Temple and Lehmann bounds for the cut-off Coulomb potential in two dimensions, |m| = 1

In the continuum in two dimensions, H = −½∇² + V(r) in atomic units, with V(r) = −1/(r + 5). Bound the lowest level E with |m| = 1, using N-term polynomials in r times r^(3/2) e^(−0.2r) or in r² times r^(3/2) e^(−0.0125r²) as reduced radial functions. Errors are relative to the binding energy.

Bounds are rounded outwards (lower ones down, upper ones up), and Temple's parameter ρ is rounded down. Errors and the gap come from the printed numbers.

Temple's bound, E ≥ ⟨H⟩ − σ²/(ρ − ⟨H⟩) with σ² = ⟨H²⟩ − ⟨H⟩², follows from (H − E)(H − ρ) ≥ 0. It needs a ρ above ⟨H⟩ and no higher than the rest of this sector's spectrum. Interval arithmetic shows V ≥ −0.01675 − 0.505/r. That Coulomb potential, a constant plus ½[−b/r] with b = 1.01, adds ½[−b²/(2n + 3)²] to that constant for n nodes. It therefore has its second level at −0.01675 + ½[−(1.01/5)²] ≈ −0.03715, so take ρ = −0.038. For reference, node counting gives −0.0548271196 < E < −0.0548271195. The tables give the N-term Ritz upper bound, that state's variance and Temple bound, and Lehmann's lower bound. Brackets give errors from the middle of the node count's interval.

For u = r^(3/2) e^(−0.2r), Hu/u = 0.3/r − 0.02 − 1/(5 + r). ⟨1/r⟩ = 2/15 ≈ 0.1333333 and ⟨1/(5 + r)⟩ ≈ 0.07395807, so ⟨H⟩ ≈ −0.0539581. The square is 0.09/r² − 0.012/r + 0.0004 − 0.6/(r(5 + r)) + 0.04/(5 + r) + 1/(5 + r)², so ⟨H²⟩ ≈ 0.0024000 − 0.0016000 + 0.0004000 − 0.0071250 + 0.0029583 + 0.0060419 ≈ 0.0030752 and σ² ≈ 0.0001637. Temple subtracts 0.0001637/0.01596 ≈ 0.01026.
With u normalized and ru added, the matrices of 1, H and H² are S ≈ [[1, 10], [10, 125]], H ≈ [[−0.0539581, −0.53021], [−0.53021, −5.84895]] and G ≈ [[0.00307522, 0.0276029], [0.0276029, 0.29709]]. From the unrounded entries, Ritz's equation is λ² + 0.0795807λ + 0.00137904 ≈ 0. Lehmann's bound, the best Temple bound in the span, is the root below ρ of det(G − ρH − λ(H − ρS)), here λ² − 0.0160666λ − 0.00420039 ≈ 0.
N | Ritz | its σ² | its Temple bound | Lehmann
1 | −0.05395 (1.6%) | 0.000164 | −0.0643 (17%) | −0.0643 (17%)
2 | −0.05408 (1.4%) | 0.000229 | −0.0684 (25%) | −0.0573 (4.5%)
3 | −0.05455 (0.51%) | 0.0000720 | −0.0590 (7.6%) | −0.05574 (1.7%)
4 | −0.054787 (0.073%) | 9.52×10⁻⁶ | −0.05536 (0.97%) | −0.05498 (0.28%)
6 | −0.05482698 (0.00025%) | 1.653×10⁻⁷ | −0.0548369 (0.018%) | −0.0548315 (0.0080%)
8 | −0.054827047 (0.00013%) | 9.23×10⁻⁸ | −0.0548326 (0.010%) | −0.0548285 (0.0025%)
At N = 8 (1.9 s), the Ritz state's innermost 1% of probability carries 88% of σ², and its outermost 1% carries 1%. The node count's ρ = −0.0304 would take Lehmann's bound to −0.05482795 (0.0015%).

For u = r^(3/2) e^(−0.0125r²), Hu/u = 0.05 − 0.0003125r² − 1/(5 + r). ⟨r²⟩ = 80 and ⟨1/(5 + r)⟩ ≈ 0.07866543, so ⟨H⟩ ≈ −0.05366543. The square is 0.0025 − 0.00003125r² + 0.00000009765625r⁴ − 0.1/(5 + r) + 0.000625r²/(5 + r) + 1/(5 + r)², so ⟨H²⟩ ≈ 0.002500000 − 0.002500000 + 0.000937500 − 0.007866543 + 0.003358827 + 0.006541967 ≈ 0.002971751 and σ² ≈ 0.000091773. Temple subtracts 0.000091773/0.015665 ≈ 0.005858.
Adding r²u gives S ≈ [[1, 80], [80, 9600]], H ≈ [[−0.0536654, −4.37412], [−4.37412, −415.102]] and G ≈ [[0.00297175, 0.244877], [0.244877, 22.2053]]. From the unrounded entries, Ritz's equation is λ² + 0.0720095λ + 0.000982396 ≈ 0. Lehmann's is λ² + 0.0627387λ + 0.000191937 ≈ 0.
N | Ritz | its σ² | its Temple bound | Lehmann
1 | −0.05366 (2.1%) | 0.0000918 | −0.0596 (8.7%) | −0.0596 (8.7%)
2 | −0.0537 (2.1%) | 0.0000919 | −0.0596 (8.7%) | −0.0596 (8.7%)
3 | −0.0546863 (0.26%) | 0.00002693 | −0.0564 (2.9%) | −0.0562 (2.5%)
4 | −0.054688 (0.25%) | 0.0000259 | −0.0563 (2.7%) | −0.0561 (2.3%)
6 | −0.054794 (0.060%) | 0.0000104 | −0.05542 (1.1%) | −0.05537 (0.99%)
8 | −0.054815 (0.022%) | 5.24×10⁻⁶ | −0.05513 (0.55%) | −0.05511 (0.52%)
At N = 8 (2.1 s), the Ritz state's innermost 1% of probability carries 51% of σ², and its outermost 1% carries 4%.

With ρ = −0.038, the tables give at best −0.0548285 ≤ E ≤ −0.054827047, a gap of 0.0027%.